An electron in a layer with a Coulomb-like wall potential, an electric field and a Robin wall: Temple and Lehmann bounds

In effective atomic units, H = −½ d²/dz² + 1/z + ½z acts in the 1D continuum region 0 < z < 2, with ψ = 0 at z = 0 and ∂ψ/∂z = −0.25ψ at z = 2. The electric force is 0.5, towards the left wall. Enclose E, the lowest level.

Bounds, including intermediate ones, are rounded outwards (lower ones down, upper ones up). Gaps and percentages come from the printed numbers.

If E < ρ ≤ E₂, the second level, then (H − E)(H − ρ) ≥ 0. That gives Temple's E ≥ ⟨H⟩ − variance/(ρ − ⟨H⟩) whenever ⟨H⟩ < ρ. Since 1/z + ½z ≥ 1.41, and the second level without it is at least 2.899, E₂ ≥ 4.309. Rounding down, take ρ = 4.3.

Put z = 2x and write ψ = f(x). On 0 < x < 1,
  Hf = [−x f″ + (4 + 8x²)f]/(8x).
The measure is dx, and f needs f(0) = 0 and f′(1) = −½f(1). The first three basis functions are
  f₁ = 5x − 3x²,  Hf₁ = 13/4 − (3/2)x + 5x² − 3x³
  f₂ = 7x² − 5x³,  Hf₂ = −7/4 + (29/4)x − (5/2)x² + 7x³ − 5x⁴
  f₃ = 9x³ − 7x⁴,  Hf₃ = −(27/4)x + 15x² − (7/2)x³ + 9x⁴ − 7x⁵
i, j | ⟨fᵢ, fⱼ⟩ | ⟨fᵢ, Hfⱼ⟩ | ⟨Hfᵢ, Hfⱼ⟩
1, 1 | 79/30 | 21/4 | 19709/1680
1, 2 | 41/20 | 1301/336 | 22153/3360
2, 2 | 179/105 | 41/12 | 18541/2520
1, 3 | 5/3 | 345/112 | 1471/280
2, 3 | 81/56 | 431/144 | 67871/10080
3, 3 | 319/252 | 45/16 | 402379/55440

Alone, f₁ has ⟨H⟩ = 315/158 ≈ 1.9937 and variance 0.4803. Subtracting 0.4803/2.306 ≈ 0.2083 gives E ≥ 1.785.
The 2×2 secular equation 32368ε² − 233912ε + 332471 = 0 has roots 1.9447 and 5.2821 (rounded up), so E ≤ 1.9447. Lehmann's vector, which maximizes the Temple bound, is near
  f = f₁ + 2f₂ = 5x + 11x² − 10x³,
  Hf = −1/4 + 13x + 11x³ − 10x⁴,
with ⟨H⟩ = 7225/3707 ≈ 1.94902 and variance 0.02713. Subtracting 0.02713/2.351 ≈ 0.01154 gives E ≥ 1.9374.
The 3×3 secular equation 72096ε³ − 1342128ε² + 6449656ε − 7990605 = 0 has roots 1.9416, 4.8127 and 11.862 (rounded up), so E ≤ 1.9416. Lehmann's vector is near
  f = 5f₁ + 11f₂ − 4f₃ = 25x + 62x² − 91x³ + 28x⁴,
  Hf = −3 + (397/4)x − (125/2)x² + 76x³ − 91x⁴ + 28x⁵,
with ⟨H⟩ = 226435/116608 ≈ 1.9418479 and variance 0.0026609. Subtracting 0.0026609/2.3582 ≈ 0.0011284 gives E ≥ 1.94071.

More polynomials close the gap, which is given relative to Δ = E₂ − E ≈ 2.83:
functions | Ritz upper | Temple with Ritz's vector | Lehmann lower | gap/Δ | seconds
1 | 2.00 | 1.78 | 1.78 | 0.078 | 0.002
2 | 1.9447 | 1.9303 | 1.9375 | 0.0025 | 0.002
3 | 1.94152 | 1.93975 | 1.94074 | 2.8e-4 | 0.003
4 | 1.94144 | 1.94121 | 1.94132 | 4.2e-5 | 0.005
6 | 1.94142496 | 1.94142452 | 1.94142474 | 7.8e-8 | 0.007

The lower bound that each floor gives, with three functions (the last is min Hψ/ψ for a polynomial with one node):
floor | ρ | Lehmann
potential's minimum | 4.309 | 1.940751
local energy | 4.76 | 1.941000
At ρ = 4.3, raising the lower bound from 1.94074 to 1.94142474 closes 88% of the 3-function gap.

The lowest level of H + gz is concave in g, with slope ⟨z⟩. Local-energy bounds put it above 1.955565 at g = 0.01, above 1.927273 at g = −0.01 and below 1.941425 at g = 0. The two chords give 1.4140 ≤ ⟨z⟩ ≤ 1.4152.